The mixture A₂₀B in a one-dimensional trap, with contact forces

20 bosons A of mass 4 and one particle B of mass 1 move in ℝ, each with p²/2m + ½mx² (ħ = ω = 1). A pair at distance r has V = 0.1δ(r) for AA and V = −0.3δ(r) for AB. E is the ground-state energy.

Bounds, including those on the pairs' levels, are rounded outwards (lower ones down, upper ones up). The gap and percentages come from the printed numbers.

The total mass is 80 + 1 = 81. Post's identity makes H − 1/2 a sum of pair terms ½wp² + ½kr² + V, with k = mm′/81 and w = (m + m′)²/(81mm′). For gδ(r) the lowest level is η√(wk), where 2Γ(¾ − η/2)/Γ(¼ − η/2) = −γ and γ = g/(w³k)^¼.
pair | number | k | w | √(wk) | γ | η | level ≥
AA | 190 | 16/81 | 4/81 | 0.09877 | 1.432 | 0.9909 | 0.0978
AB | 20 | 4/81 | 25/324 | 0.061728 | −4.346916 | −9.43467 | −0.5824
So E ≥ 0.5 + 190 × 0.0978 − 20 × 0.5824 = 7.4340.

The internal kinetic energy of A₂₀ can be reshared, since any normalized mix of pᵢ − P/N, pⱼ − P′/N′ and two species' relative momentum is conjugate to r, with P and P′ their total momenta. A share s from N bosons of total mass M gives like pairs w = 4s/M, and n unlike pairs √w = Σ√(s(N − 1)²/Mn) + √((M + M′)²/81MM′n). A gives 0.7 (was 80/81) to AA and 0.3 (was 1/81) to AB (9 ms to optimize).
pair | w, rounded down | √(wk) | γ | η | level ≥
AA | 0.7 × 1/20 ≥ 0.035000 | 0.08315 | 1.854 | 1.0630 | 0.0883
AB | [√(0.3 × 361/1600) + √(81/1600)]² ≥ 0.23538 | 0.1078 | −1.8832 | −1.7093 | −0.1843
Now E ≥ 0.5 + 190 × 0.0883 − 20 × 0.1843 = 13.5910.

From above take exp(−½Σar²), with a = 0.115 for AA and 0.184 for AB. A pair has ⟨r²⟩ = (1/2)R and ⟨δ⟩ = 1/√(πR), where R is its resistance in a network of conductances a. Modes within A have stiffness 20 × 0.115 + 1 × 0.184 = 2.484. Energies are rounded up.
pair | R | (1/4)a(1/m + 1/m′) | (1/4)kR | ⟨V⟩ | all such pairs
AA | 2/2.484 ≈ 0.8052 | 0.0144 | 0.0398 | 0.0629 | 22.2490
AB | (19/20)/2.484 + 1/3.680 ≈ 0.6542 | 0.0575 | 0.0081 | −0.2092 | −2.8720
With the centre of mass, E ≤ 19.8770.

So 13.5910 ≤ E ≤ 19.8770. The gap 6.2860 is 39% of the trial state's Σ|⟨V⟩| = 16.1, and resharing closed 49% of Post's. Gaussians of the unrounded widths overshoot the reshared levels by totals of 4.8008 for AA and 1.4630 for AB, leaving 0.0222 for the trial state's extra kinetic energy and rounding. Repulsion wins, as E is above the free 10.5.

Changing only AB gives:
V for AB | A's share to AB | Post | reshared | upper
0.3δ(r) | 0.031 | 20.648 | 20.683 | 25.634
−0.15δ(r) | 0.13 | 16.226 | 17.189 | 21.839
−0.6δ(r) | 0.58 | −27.570 | 4.372 | 15.330